A donor in a parabolic dot and a magnetic field

The confinement has ω_x = 0.5, ω_y = 0.5 and ω_z = 0.5, and B = 3 lies along z. In effective atomic units and without spin, H = ½(p + A)² + 0.125x² + 0.125y² + 0.125z² − 1/r, with A = (−1.5y, 1.5x, 0). Enclose E, the lowest level with L_z = m = 0 and even parity under z → −z, in the 3D continuum.

Bounds, including intermediate ones, are rounded outwards (lower ones down, upper ones up). Gaps and percentages come from the printed numbers.

In this sector H = H₀ − 1/r with H₀ = ½p² + 1.25ρ² + 0.125z², where ρ² = x² + y². Its transverse frequency is 1.581. Its spectrum in the sector starts at E₀ = 1.581 + 0.5·0.5 ≈ 1.831.

Dropping the harmonic terms leaves the Coulomb level n = 1, so E ≥ −1/2. By the diamagnetic inequality, 0.27(p + A)² − 1/r ≥ −0.5/0.54. The rest of H is at least 0.938, so E ≥ 0.012. Giving 0.295p² to the attraction puts its level n = 1 at −0.5/0.59. Then H₀ − 0.295p² starts at 1.831·√0.41 ≥ 1.172. Together, E ≥ 0.324. From above, the trial function e^(−λr) with nℓ = 1s has ⟨H⟩ = 0.5λ² − λ + 2.625/λ², and λ = 1.8 gives E ≤ 0.631.

To prove E ≥ ε, show that H − ε has no negative eigenvalue. For a share t of the kinetic energy, write H − ε = [t(p² + λ²)/2 − 1/r] + W. The bracket is diagonal in the Sturmians, which are Coulomb functions with the common exponent λ and ⟨1/r⟩ = 1. Its entries are tλn − 1, with n = radial nodes + ℓ + 1, so only the first few are negative. If W ≥ 0, then W ≥ WP(PWP)⁻¹PW for any projector P (Aronszajn), and with P on a few Sturmians that leaves a finite matrix. For one function φ, with w = ⟨s, Wφ⟩ on each Sturmian s, the determinant changes sign, so that one negative eigenvalue is lifted, if ⟨φ, Wφ⟩ + Σw²/(tλn − 1) < 0. Sturmians left out of a table have w = 0.

Take t = 0.405, λ = 2.2 and ε = 0.431. Then H₀ − 0.2025p² starts at 1.8311·√0.595 ≥ 1.4124. That is at least ε + tλ²/2 = 1.4111, so W ≥ 0. For the single Sturmian φ with nℓ = 1s,
  Wφ = [1.309/r − 2.851 + 1.25ρ² + 0.125z²]φ.
The table has each operator's element between s and φ at λ = 1. By scaling, w is their sum with the weights −2.851/2.2 ≈ −1.2959, 1.25/2.2³ ≈ 0.11739 and 0.125/2.2³ ≈ 0.011739, plus 1.309 for s = φ.
s (nℓ) | overlap | ρ² | z² | w | tλn − 1 | w²/(tλn − 1)
1s | 1 | 2 | 1 | 0.2596 | −0.109 | −0.6183
2s | −√2/2 | −3√2 | −3√2/2 | 0.3934 | 0.782 | 0.1979
3s | 0 | 2√3 | √3 | 0.4270 | 1.673 | 0.1090
3d | 0 | −√6 | √6 | −0.2588 | 1.673 | 0.04003
4s | 0 | −1 | −1/2 | −0.1233 | 2.564 | 0.005929
4d | 0 | 1 | −1 | 0.1057 | 2.564 | 0.004357
The last column and ⟨φ, Wφ⟩ = 0.2596 add up to −0.0015 < 0. That lifts the bracket's only negative entry, so E ≥ 0.431.

Now P takes all Sturmians with n ≤ N. The upper bound is Rayleigh–Ritz's in the same shells, with its own λ, and both are checked in interval arithmetic.
N | functions | λ | t | lower | upper | gap/binding | seconds, given λ
1 | 1 | 2.2 | 0.405 | 0.431 | 0.64 | 0.15 | 0.02
2 | 2 | 3 | 0.2537 | 0.439 | 0.521 | 0.059 | 0.03
3 | 4 | 2.4 | 0.355 | 0.4482 | 0.465 | 0.012 | 0.03
5 | 9 | 2.4 | 0.3543 | 0.45065 | 0.4525 | 0.0013 | 0.03
7 | 16 | 3 | 0.2516 | 0.451370 | 0.451557 | 1.4e-4 | 0.04
10 | 30 | 4 | 0.154 | 0.4514588 | 0.4514670 | 5.9e-6 | 0.05
14 | 56 | 4 | 0.15 | 0.451465472 | 0.451465522 | 3.6e-8 | 0.03
With E₀ ≈ 1.8311388301, the binding energy obeys 1.379673308 ≤ E₀ − E ≤ 1.379673359, and relative gaps use its lower end. The earlier lower bounds fall short of the best upper one by 69% (free atom), 32% (diamagnetic inequality), 9.2% (shared kinetic energy) and 1.5% (one-function projection).

Perturbation theory from −1/2 adds 2.625 at first order, and −6321/256 (ℓ = 0) and −4.21875 (ℓ = 2) at second order. Its total, −26.8, is below the best lower bound by 1980% of the binding energy.

Keeping only the lowest angular momenta, at N = 7 and the same λ, with t searched afresh:
max ℓ | its weight in ψ at N = 14 (uncertified) | lower | upper
0 | 0.9803 | 0.4483 | 0.500
2 | 0.0191 | 0.45135 | 0.4543
4 | 6.0e-4 | 0.451369 | 0.45171

The best Ritz function's moments (uncertified), with the first trial's in brackets, are ⟨1/r⟩ ≈ 1.64 (1.80), ⟨ρ²⟩ ≈ 0.470 (0.617) and ⟨z²⟩ ≈ 0.399 (0.309).

Varying a factor on the confining frequencies:
factor | E₀ | binding at least | at most
0.3 | 1.582 | 1.2357 | 1.2359
0.7 | 1.715 | 1.3208 | 1.3209
1 | 1.831 | 1.3796 | 1.3797
1.4 | 2.005 | 1.4541 | 1.4542

The sector's lowest level of H + gρ² is concave in g, and its slope is the mean ⟨ρ²⟩. So the chords between lower bounds at ±g and E ≤ 0.451465522 enclose that mean.
g | lower at g | lower at −g | mean ≥ | ≤
0.4 | 0.628880800 | 0.249820893 | 0.443 | 0.505
0.04 | 0.470132709 | 0.432561978 | 0.4666 | 0.4726
0.004 | 0.453342666 | 0.449585916 | 0.46928 | 0.46991
The magnetic moment is −dE/dB = −0.75⟨ρ²⟩, so it lies between −0.35244 and −0.35196.